A ground-state bootstrap for the interacting cluster chain

Each site n ∈ ℤ has a spin ½, with Pauli matrices Xₙ, Yₙ, Zₙ, and

H = Σₙ [−XₙZₙ₊₁Xₙ₊₂ − 1.5 Zₙ + ZₙZₙ₊₁].

Without a trial state, bound ⟨ZₙZₙ₊₁⟩ and the energy per site, e, in every translation-invariant ground state.

Bounds are rounded outwards (lower ones down, upper ones up). Widths and percentages come from the printed bounds.

A ground state is stationary and no local operator A can lower its energy, so ⟨[H, A]⟩ = 0 and ⟨A†[H, A]⟩ ≥ 0. Here

[H, Xₙ] = 2i(−1.5Yₙ + Zₙ₋₁Yₙ + YₙZₙ₊₁ − Xₙ₋₁YₙXₙ₊₁),
[H, Yₙ] = 2i(1.5Xₙ − Zₙ₋₁Xₙ − XₙZₙ₊₁ − Xₙ₋₂Zₙ₋₁Zₙ + Xₙ₋₁XₙXₙ₊₁ − ZₙZₙ₊₁Xₙ₊₂),
[H, Zₙ] = 2i(Xₙ₋₂Zₙ₋₁Yₙ + YₙZₙ₊₁Xₙ₊₂).

A semidefinite program over locally translation-invariant density matrices on four spins gives only ⟨ZₙZₙ₊₁⟩ ≤ 1. Each line adds one equation, or the real part of one inequality, rescaled and with its strings translated to the origin. It was picked for its gain and brevity, from up to 12 violated ones tried at that step. Its value at the previous optimum and the program's new bound follow. Any last steps that gained almost nothing are left out.
- A = X₁ − iY₁Z₂: ⟨3Z₁ − 2Z₁Z₂ − Z₁Z₃ + 2X₁Z₂X₃⟩ ≥ 1 (was −3.00), and now ⟨ZₙZₙ₊₁⟩ ≤ 0.792.
- A = X₁ − iY₁ + 2X₁Z₂: ⟨7Z₁ − 6Z₁Z₂ + 2X₁X₃ − 4Z₁Z₃ + 8X₁Z₂X₃ − 4Z₁Z₂Z₃⟩ ≥ 1 (was −1.58), and now ⟨ZₙZₙ₊₁⟩ ≤ 0.648.

Starting afresh from e ≤ 2.644:
- A = X₁X₂ + iX₁Y₂ − Y₁Y₂: ⟨19Z₁ − 12Z₁Z₂ − 2X₁X₃ − 4Z₁Z₃ + 6X₁Z₂X₃ + 4Z₁Z₂Z₃ − 2Z₁X₂Z₃X₄⟩ ≥ 6 (was −39.83), and now e ≤ 0.004.
- A = Z₁ + 2Z₂ + 2Z₁Z₂: ⟨6X₁X₃ + 13X₁Z₂X₃ + 2X₁Z₂X₃Z₄ + 4Z₁X₂Z₃X₄⟩ ≥ 0 (was −16.57), and now e ≤ −0.206.
- A = Y₂ − 2iZ₁X₂ + 2Z₁Y₂: ⟨39Z₁ − 24Z₁Z₂ + 8X₁X₃ + 8Z₁Z₃ + 38X₁Z₂X₃ − 8Z₁Z₂Z₃ − 16X₁Z₂X₃Z₄ + 8Z₁X₂Z₃X₄⟩ ≥ 16 (was −12.93), and now e ≤ −0.328.
No short condition was found that clearly improves ⟨ZₙZₙ₊₁⟩ ≥ −1.

The state may be averaged over complex conjugation and over the Pauli strings that commute with H, which settles many equations. With the remaining ones that fit the window (for single strings A within it), and the inequalities of all A on k adjacent spins, the bounds are as follows. Widths are those of e, relative to the estimate |e| ≈ 1.40436 from the trial state below.

spins | k | equations | ⟨ZₙZₙ₊₁⟩ | e | width / |e| | time
3 | 1 | 0 | −1 to 0.878 | −1.584 to −0.268 | 94% | 0.04 s
4 | 2 | 0 | −1 to 0.624 | −1.584 to −0.550 | 74% | 0.06 s
5 | 3 | 6 | −0.827 to 0.123 | −1.463 to −0.899 | 40% | 0.2 s
6 | 4 | 24 | −0.749 to 0.022 | −1.463 to −1.079 | 27% | 4 s

A matrix-product state of bond dimension 32 has ⟨ZₙZₙ₊₁⟩ = −0.1319 and proves e ≤ −1.40436. On six spins:

conditions | ⟨ZₙZₙ₊₁⟩
equations only | −0.843 to 0.970
equations, k = 1 | −0.843 to 0.594
equations, k = 2 | −0.843 to 0.458
equations, k = 3 | −0.815 to 0.088
equations, k = 4 | −0.749 to 0.022
e ≤ −1.40436 only | −0.417 to 0.132
equations, k = 4, e ≤ −1.40436 | −0.294 to −0.064

The interval from commutators, of width 0.771, is 1.4 times wider than the one from the trial energy, of width 0.549. On six spins positivity alone gives e ≥ −1.463, and commutators add nothing to these digits. Without a trial state, the best bounds are −0.749 ≤ ⟨ZₙZₙ₊₁⟩ ≤ 0.022 and −1.463 ≤ e ≤ −1.079. They come from the first table's row for six spins. The programs' certificates are not printed.